Temple and Lehmann bounds for a spiked oscillator in the g wave

In the continuum in three dimensions, H = −∇² + V(r) (ħ = 1, mass ½), with V(r) = r² + 1/r⁴. Bound the lowest level E with ℓ = 4, using N-term polynomials in r times r⁵ e^(−2.5r) or in r² times r⁵ e^(−0.5r²) as reduced radial functions. Errors are relative to the kinetic energy.

Bounds are rounded outwards (lower ones down, upper ones up), and Temple's parameter ρ is rounded down. Errors and the gap come from the printed numbers.

Temple's bound, E ≥ ⟨H⟩ − σ²/(ρ − ⟨H⟩) with σ² = ⟨H²⟩ − ⟨H⟩², follows from (H − E)(H − ρ) ≥ 0. It needs a ρ above ⟨H⟩ and no higher than the rest of this sector's spectrum. Interval arithmetic shows V ≥ 0.0475 + 0.996004r². That harmonic potential, a constant plus b²r² with b = 0.998, adds b(4n + 11) to that constant for n nodes. It therefore has its second level at 0.0475 + 0.998·15 ≈ 15.018, so take ρ = 15. For reference, node counting gives 11.0622417 < E < 11.0622418, with a kinetic energy near 5.44. The tables give the N-term Ritz upper bound, that state's variance and Temple bound, and Lehmann's lower bound. Brackets give errors from the middle of the node count's interval.

For u = r⁵ e^(−2.5r), Hu/u = 1/r⁴ + 25/r − 6.25 + r². ⟨1/r⁴⟩ = 125/1008 ≈ 0.124008, ⟨1/r⟩ = 1/2 = 0.5 and ⟨r²⟩ = 5.28, so ⟨H⟩ ≈ 11.6540. The square is 1/r⁸ + 50/r⁵ − 12.5/r⁴ + 627/r² − 312.5/r + 39.0625 + 50r − 12.5r² + r⁴, so ⟨H²⟩ ≈ 0.215 + 5.167 − 1.550 + 174.167 − 156.250 + 39.063 + 110.000 − 66.000 + 38.438 ≈ 143.250 and σ² ≈ 7.434. Temple subtracts 7.434/3.346 ≈ 2.222.
With u normalized and ru added, the matrices of 1, H and H² are S ≈ [[1, 2.2], [2.2, 5.28]], H ≈ [[11.654, 25.1516], [25.1516, 61.7162]] and G ≈ [[143.25, 295.854], [295.854, 747.204]]. From the unrounded entries, Ritz's equation is λ² − 28.5960λ + 196.903 ≈ 0. Lehmann's bound, the best Temple bound in the span, is the root below ρ of det(G − ρH − λ(H − ρS)), here λ² − 41.6100λ + 321.154 ≈ 0.
N | Ritz | its σ² | its Temple bound | Lehmann
1 | 11.66 (11%) | 7.43 | 9.43 (30%) | 9.43 (30%)
2 | 11.56 (9.1%) | 5.11 | 10.07 (18%) | 10.23 (15%)
3 | 11.129 (1.2%) | 1.26 | 10.80 (4.8%) | 10.91 (2.8%)
4 | 11.122 (1.1%) | 1.40 | 10.76 (5.6%) | 10.91 (2.8%)
6 | 11.0667 (0.082%) | 0.217 | 11.011 (0.94%) | 11.041 (0.39%)
8 | 11.06312 (0.016%) | 0.0336 | 11.0545 (0.14%) | 11.0583 (0.072%)
At N = 8 (70 ms), the Ritz state's innermost 1% of probability carries 6% of σ², and its outermost 1% carries 82%.

For u = r⁵ e^(−0.5r²), Hu/u = 1/r⁴ + 11. ⟨1/r⁴⟩ = 4/63 ≈ 0.0634921, so ⟨H⟩ ≈ 11.063492. The square is 1/r⁸ + 22/r⁴ + 121, so ⟨H²⟩ ≈ 0.01693 + 1.39683 + 121.00000 ≈ 122.41376 and σ² ≈ 0.01290. Temple subtracts 0.01290/3.937 ≈ 0.003277.
Adding r²u gives S ≈ [[1, 5.5], [5.5, 35.75]], H ≈ [[11.0635, 60.7222], [60.7222, 416.25]] and G ≈ [[122.414, 669.906], [669.906, 4918.04]]. From the unrounded entries, Ritz's equation is λ² − 26.1500722λ + 166.907327 ≈ 0. Lehmann's is λ² − 26.6515991λ + 172.445970 ≈ 0.
N | Ritz | its σ² | its Temple bound | Lehmann
1 | 11.0635 (0.023%) | 0.0129 | 11.0602 (0.038%) | 11.0602 (0.038%)
2 | 11.06277 (0.0097%) | 0.00942 | 11.0603 (0.036%) | 11.0606 (0.030%)
3 | 11.062524 (0.0052%) | 0.00720 | 11.0606 (0.030%) | 11.0608 (0.027%)
4 | 11.06242 (0.0033%) | 0.00568 | 11.0609 (0.025%) | 11.0610 (0.023%)
6 | 11.062321 (0.0015%) | 0.00380 | 11.06135 (0.016%) | 11.06141 (0.015%)
8 | 11.062285 (0.00080%) | 0.00271 | 11.06159 (0.012%) | 11.06162 (0.011%)
At N = 8 (60 ms), the Ritz state's innermost 1% of probability carries 87% of σ², and its outermost 1% carries 3%. The node count's ρ = 15.08 would take Lehmann's bound to 11.06191 (0.0061%).

With ρ = 15, the tables give at best 11.06162 ≤ E ≤ 11.062285, a gap of 0.012%.